Bounds from closed walks for the Hubbard model on the tetragonal lattice of chains at n = 1

Spin-½ electrons move on an infinite three-dimensional lattice. The bond vectors, in the lattice basis, are of two types:
  α (chains): (1,0,0), with t = 1
  β (between chains): (0,1,0), (0,0,1), with t = 0.3
Each site has six bonds.

  H = −Σ_bonds t T_ij + Σ_sites U d_i,

with T_ij = Σ_σ (c†_iσ c_jσ + h.c.), n_i = n_i↑ + n_i↓ and d_i = n_i↑ n_i↓. Here U = 6. There is n = 1 electron per site, and e is the ground-state energy per site. What do closed walks prove about e and ⟨d⟩?

Bounds are rounded outwards (lower ones down, upper ones up). Gaps come from the printed bounds, as does the percentage after “at least”, which is rounded down.

The Langer–Mattis bound. The lattice is bipartite, so averaging over particle–hole conjugation makes every ⟨n_iσ⟩ = ½. Then b_iσ = (2n_i,−σ − 1)c_iσ has {b, b†} = 1 and ⟨{c, b†}⟩ = 0, so c and b obey Pauli's principle as two orbitals would. Since d = (c†b + b†c)/4 + n_σ/2, H is quadratic in them apart from U/4 per site, and a level ε of the hopping matrix gives the block [[ε, 0.75], [0.75, 0]] for each spin. Filling the negative levels gives
  e ≥ 1.5 − avg √(ε² + 2.25),
where avg is the mean over that matrix's spectrum. The Fermi sea in a staggered magnetic field ±Δ has ⟨d_i⟩ = ¼ − m_i², m_i being its staggered shift of ⟨n_i↑⟩. With |U|m² ≥ 2Δm − Δ²/|U|,
  e ≤ 1.5 + Δ²/6 − avg √(ε² + Δ²).

The band is ε = −2 cos k₁ − 0.6 cos k₂ − 0.6 cos k₃. Let w count the walks of j steps to each site, weighted by the product of their t. Then Σw², averaged over the start, is M_2j = avg ε^2j.
  From the origin, by j:
    1: 1 on (−1,0,0), (1,0,0); 0.3 on (0,−1,0), (0,0,−1), (0,0,1), (0,1,0). Σw² = 2.36.
    2: 2.36 on (0,0,0); 1 on (−2,0,0), (2,0,0); 0.6 on (−1,−1,0), (−1,0,−1), (−1,0,1), (−1,1,0), (1,−1,0), (1,0,−1), (1,0,1), (1,1,0); 0.18 on (0,−1,−1), (0,−1,1), (0,1,−1), (0,1,1); 0.09 on (0,−2,0), (0,0,−2), (0,0,2), (0,2,0). Σw² = 10.6116.
    3: 4.08 on (−1,0,0), (1,0,0); 2.043 on 4 sites; 1 on (−3,0,0), (3,0,0); 0.9 on 8 sites; 0.54 on 8 sites; 0.27 on 8 sites; 0.081 on 8 sites; 0.027 on 4 sites. Σw² = 61.4396.
    4: 10.6116 on (0,0,0); 6.16 on (−2,0,0), (2,0,0); 4.572 on 8 sites; 2.3544 on 4 sites; 1.2096 on 4 sites; 1.2 on 8 sites; 1.08 on 8 sites; 1 on (−4,0,0), (4,0,0); 0.54 on 8 sites; 0.324 on 16 sites; 0.108 on 8 sites; 0.0486 on 4 sites; 0.0324 on 8 sites; 0.0081 on 4 sites. Σw² ≈ 410.72.
    5: 22.258 on (−1,0,0), (1,0,0); 14.103 on 4 sites; 8.6 on (−3,0,0), (3,0,0); 8.43 on 8 sites; 6.372 on 8 sites; 3.348 on 8 sites; 1.8 on 8 sites; 1.7415 on 8 sites; 1.5 on 8 sites; 1 on (−5,0,0), (5,0,0); 0.9 on 8 sites; 0.81 on 16 sites; 0.60075 on 4 sites; 0.27 on 8 sites; 0.243 on 8 sites; 0.162 on 16 sites; 0.0405 on 8 sites; 0.0243 on 8 sites; 0.01215 on 8 sites; 0.00243 on 4 sites. Σw² ≈ 3007.4.
Carried on to j = 6, this gives M_2 = 2.36, M_4 = 10.6116, M_6 = 61.4396, M_8 ≈ 410.72, M_10 ≈ 3007.4 and M_12 ≈ 23409. Numbers marked ≈ are rounded from exact fractions, which the later steps use.

In x = ε², the square root has negative even derivatives and positive odd ones. So Gauss's quadrature overestimates its mean, and Radau's, with an extra node at x = 0, underestimates it.
  One Gauss node, at M_2: e ≥ 1.5 − √(2.36 + 2.25) ≥ −0.6471.
  One Radau node, at M_4/M_2 ≈ 4.4964 with weight M_2²/M_4 ≈ 0.52486, and Δ = 2.7: 1.5 + 1.215 − (0.47514) × 2.7 − (0.52486)√(4.4964 + 7.29) gives e ≤ −0.3697.
More nodes are zeros of the orthogonal polynomials P_(j+1) = εP_j − a_j P_(j−1), with a_j = 2.36, 2521/1180, ≈2.7222, ≈2.5783, ≈2.5609, ≈2.4906. An equation with ≈ has rounded coefficients, and the nodes solve the exact one. Each sum is of weight × square root, and its bound is certified from unrounded values.
  Gauss, to M_6: x² − 7.2186x + 6.4243 ≈ 0 at 1.03972 and 6.17889; 0.74309 × 1.81376 + 0.25691 × 2.90326 ≈ 2.09366, so e ≥ −0.5937.
  Radau, to M_8, Δ = 2.6: x² − 9.7969x + 18.017 ≈ 0 at 2.45357 and 7.34329; 0.30572 × 2.60000 + 0.56001 × 3.03539 + 0.13427 × 3.75543 ≈ 2.99896, so e ≤ −0.3722.
  Gauss, to M_10: x³ − 12.358x² + 36.503x − 16.452 ≈ 0 at 0.54778, 3.70618 and 8.10380; 0.53527 × 1.67266 + 0.38641 × 2.44053 + 0.07832 × 3.21773 ≈ 2.09038, so e ≥ −0.5904.
  Radau, to M_12, Δ = 2.6: x³ − 14.848x² + 60.904x − 61.326 ≈ 0 at 1.50020, 4.75973 and 8.58844; 0.22370 × 2.60000 + 0.46934 × 2.87406 + 0.25606 × 3.39407 + 0.05090 × 3.91771 ≈ 2.99903, so e ≤ −0.3723.
Walks of 16, 24 or 32 steps give −0.5901 ≤ e ≤ −0.3723, in 0.1 s. By Radau's rule the lower formula is at most −0.5900.

Anderson's bound instead spreads one cell of H − μN over equivalent terms of an operator h on the sites 011 101 110 111 112 211, numbered from 1, and takes its lowest level over all particle numbers. Sites are named by position, so 100 is the site at (1,0,0). The best weights, at μ = 3, round to
  h = −(T_14 + T_46)/2 − 0.6(T_24 + T_34 + T_45)/3 + 0.83(d_1 + d_6)/2 + 5.17 d_4 − 0.42(n_1 + n_6)/2 − 2.58 n_4.
With 0, 1, 2, … electrons the lowest levels are about 0.00, −2.81, −3.49, −3.637, −3.655, −3.655, −3.655, −3.655, −3.655, −3.638, −3.50, −2.82, 0.00. The proved minimum gives e ≥ −3.6553 + 3 = −0.6553. A separate certificate, not shown, has less rounded coefficients, and its own minimum over all particle numbers gives −0.6552.
Below, U varies, and the best bounds' gap is relative to |upper bound|.
U | Langer–Mattis | cluster | upper bound | gap
1.5 | −1.0381 | −1.2439 | −0.9560 | 8.6%
3 | −0.8388 | −0.9943 | −0.6563 | 28%
6 | −0.5901 | −0.6552 | −0.3723 | 59%
12 | −0.3553 | −0.3391 | −0.1938 | 75%
24 | −0.1910 | −0.1589 | −0.0979 | 62%
The cluster is better at U = 12 and 24. At large U the two formulas tend to −4.72/|U| and −2.36/|U|.

At U = 6, a matrix-product state of bond dimension 120 on independent rods improves the upper bound to −0.4017, so at least 13% of the gap between the two 32-step bounds lies on the upper side. Thus −0.5901 ≤ e ≤ −0.4017. The lower bound comes from walks of 32 steps, by a separate certificate that is not shown. Since e is concave in U with slope ⟨d⟩, the chord to U = 24 gives ⟨d⟩ ≥ (−0.1589 + 0.4017)/18 ≥ 0.013, and that to U = 1.5 gives ⟨d⟩ ≤ (−0.4017 + 1.0381)/4.5 ≤ 0.142. Uncertified, the lower formula's slope is 0.061, and the best trial state has 0.052.